A strict-correlation bound on the ground state of three electrons hopping on 5 sites of a square lattice

A finite lattice model has three spin-polarized electrons, at most one per site. The sites are A (0,0), B (1,0), C (2,0), D (0,1), E (1,1):

  A B C
  D E

The Coulomb pair energy 100/r is rounded to w = 100, 71, 50, 45 at squared distances r² = 1, 2, 4, 5. An attraction −w to each of B and E (−140 on the site itself) gives the rounded site energies v = A −171, B −240, C −171, D −171, E −240. With n_i counting the particles on site i, the Hamiltonian is Ĥ = T + Σ v_i n_i + W, where W is the total repulsion and T hops with amplitude −t = −15 along the bonds AB, AD, BC, BE, DE. E₀ is its lowest eigenvalue.

Bounds are rounded outwards (lower ones down, upper ones up). Gaps come from the printed numbers.

The pair energies are
    B   C   D   E
A 100  50 100  71
B     100  71 100
C          45  71
D             100

Upper bounds. Without hopping, the best configuration (list of occupied sites) is ACE, with repulsion 50 + 71 + 71 = 192 and site energy −582, so E₀ ≤ −390. A trial vector from diagonalizing 10 states gives E₀ ≤ −417.26, with ⟨n⟩ = A 0.73, B 0.41, C 0.68, D 0.22, E 0.96. Gaps are relative to the 27.26 that hopping gains.

Lower bounds. For any potential u, Ĥ = (T + Σ (v_i + u_i) n_i) + (W − Σ u_i n_i). The first part describes free fermions, and is at least the sum of its lowest filled levels, which are rounded down here. The second is classical, and is at least its minimum over the 10 configurations.
1. Take u = 0. The filled levels sum to −259.40 − 229.85 − 183.18 = −672.43. The classical minimum is 192, at ACE. So E₀ ≥ −480.43 (gap 232%).
2. Take u = −v, which leaves bare hopping. The filled levels sum to −32.04 − 9.94 + 0.00 = −41.98. The classical minimum is 192 − 582 = −390, at ACE. So E₀ ≥ −431.98 (gap 54%).
3. Take the mean field of the trial occupations, Σ_{j≠i} w_ij ⟨n_j⟩, rounded and shifted: u = (9, 97, 0, 73, 7). The filled levels sum to −237.33 − 179.44 − 167.38 = −584.15. The classical minimum is 216 − 170 = 46, at BCD. So E₀ ≥ −538.15 (gap 443%).
4. Maximize over u, which is Kohn–Sham theory with the strictly correlated functional, and round: u = (13, 79, 0, 13, 55). The filled levels sum to −201.51 − 178.74 − 168.09 = −548.34. The classical minimum is 271 − 147 = 124, at ABE (tied with ACE, BCD and BDE). So E₀ ≥ −424.34 (gap 26%).

Before u is rounded, mixtures of the free ground states and of the classical minima share one density, A 0.63, B 0.37, C 0.71, D 0.37, E 0.91 (uncertified; rounding makes them total 2.99). The determinant of the filled levels is itself a trial state, with energy at most −414.0. The gap of 7.08 has two sources: the trial vector lies 2.20 above step 4's sum of levels and 4.88 above its classical minimum. Eight of the vector's likeliest configurations are
configuration | repulsion W | Σu | W − Σu above its minimum | probability
ACE | 50 + 71 + 71 = 192 | 68 | 0 | 0.486
ABE | 100 + 71 + 100 = 271 | 147 | 0 | 0.200
BDE | 71 + 100 + 100 = 271 | 147 | 0 | 0.106
CDE | 45 + 71 + 100 = 216 | 68 | 24 | 0.091
BCE | 100 + 100 + 71 = 271 | 134 | 13 | 0.077
ABC | 100 + 50 + 100 = 250 | 92 | 34 | 0.016
ACD | 50 + 100 + 45 = 195 | 26 | 45 | 0.014
ABD | 100 + 100 + 71 = 271 | 105 | 42 | 0.0077

Changing the hopping, with u optimized anew and each gap relative to that hopping's gain:
t | E₀ ≥, with u = 0 | E₀ ≥, best u | E₀ ≤ | gap
2 | −461.2 | −392.10 | −391.03 | 104%
5 | −464.8 | −398.71 | −395.38 | 62%
15 | −480.5 | −424.34 | −417.26 | 26%
20 | −490.1 | −437.47 | −429.53 | 20%
50 | −561.0 | −517.31 | −508.25 | 7.7%
200 | −970.8 | −930.29 | −922.87 | 1.4%